Certified correlations of the spin-½ Heisenberg bond-alternating chain with a field along x

Each cell n ∈ ℤ has spins aₙ and bₙ of length ½ (ħ = 1), and

H = Σₙ [aₙ·bₙ + 0.5 bₙ·aₙ₊₁ − 0.75 (aˣₙ + bˣₙ)].

Bound the mean of O = aˣₙ, averaged over n, in every ground state, and then other correlations.

Bounds, including those on probabilities, are rounded outwards (lower ones down, upper ones up). Widths and probabilities come from the printed bounds.

The spectrum of O runs from −0.5 to 0.5. A matrix-product state of bond dimension χ = 48 has energy at most U = −0.7874 per cell. A ground state of H is a trial state for H + tΣₙO, so if that operator's energy is at least L(t), then t⟨O⟩ ≥ L(t) − U.

For t = 0.5, that operator is the sum of the translates of

K = a₁·b₁ + 0.5 b₁·a₂ − 0.112 aˣ₁ − 0.138 aˣ₂ − 0.75 bˣ₁.

The lowest of the 8 levels of K is −0.8879. So ⟨O⟩ ≥ (−0.888 + 0.7874)/0.5 ≥ −0.202.

For t = −0.5, take

K = 0.3 a₁·b₁ + 0.7 a₂·b₂ + 0.5 b₁·a₂ − 0.24 aˣ₁ − 1.01 aˣ₂ − 0.36 bˣ₁ − 0.39 bˣ₂.

The lowest of the 16 levels of K is −0.9147. So ⟨O⟩ ≤ (−0.915 + 0.7874)/(−0.5) ≤ 0.256.

Averaged over translations, any state's density matrix on the consecutive sites a₁, b₁, a₂, b₂, a₃, b₃, a₄ (written a₁…a₄) has equal marginals on its first and last five spins. Minimizing the energy over all such matrices, at round values of t picked with hindsight from the optimization below, gives:

t | L(t) | ⟨O⟩
−0.5 | −0.902 | ≤ 0.230
−0.2 | −0.8275 | ≤ 0.201
−0.1 | −0.8099 | ≤ 0.225
0.05 | −0.7923 | ≥ −0.098
0.1 | −0.7891 | ≥ −0.017
0.2 | −0.7958 | ≥ −0.042

With t optimized for each side, and shown rounded, the interval closes as follows. Each row rests on separate certificates, which are not printed. Widths are fractions of the operator's spectral range.

best cluster tried of each length, by L(0) | L(0) | best t (lower, upper) | ⟨O⟩ | width | time
a₁b₁a₂ | −0.906 | 0.355, −1.7 | −0.181 to 0.408 | 59% | 0.03 s
a₁…b₂ | −0.815 | 0.2536, −0.36 | −0.169 to 0.245 | 41% | 0.04 s
a₁…a₃ | −0.809 | 0.1638, −0.36 | −0.041 to 0.241 | 28% | 0.06 s
a₁…b₃ | −0.799 | 0.133, −0.22 | −0.029 to 0.214 | 24% | 0.2 s
a₁…a₄ | −0.7970 | 0.14, −0.205 | −0.004 to 0.201 | 21% | 1 s

Without any U, a₁…a₄ allows −0.5 to 0.5; with U = −0.562 (χ = 1), −0.464 to 0.467; with U = −0.7783 (χ = 2), −0.067 to 0.236; with U = −0.7857 (χ = 4), −0.016 to 0.209.

The same method bounds other means. The last two columns, from the density matrix that gives L(0) and from the trial state, are uncertified.

operator | spectral range | proved on a₁…a₄ | width | at L(0) | trial state
aₙ·bₙ | 1 | −0.619 to −0.412 | 21% | −0.488 | −0.542
bₙ·aₙ₊₁ | 1 | −0.373 to −0.186 | 19% | −0.297 | −0.242
aˣₙ | 1 | −0.004 to 0.201 | 21% | 0.107 | 0.083
aˣₙbˣₙ | 0.5 | −0.195 to −0.095 | 20% | −0.133 | −0.158
aᶻₙbᶻₙ | 0.5 | −0.215 to −0.147 | 14% | −0.178 | −0.192
aʸₙbʸₙ | 0.5 | −0.215 to −0.147 | 14% | −0.178 | −0.192
bˣₙaˣₙ₊₁ | 0.5 | −0.112 to −0.035 | 15% | −0.074 | −0.063
bᶻₙaᶻₙ₊₁ | 0.5 | −0.147 to −0.060 | 17% | −0.111 | −0.089
bʸₙaʸₙ₊₁ | 0.5 | −0.147 to −0.060 | 17% | −0.111 | −0.089

These averages over n have consequences. The spins aₙ and bₙ are entangled for at least some n, as −0.412 < −0.25, the limit for separable states, and form a singlet with mean probability 66.2 to 86.9%. The sign of ⟨aˣₙ⟩ stays open.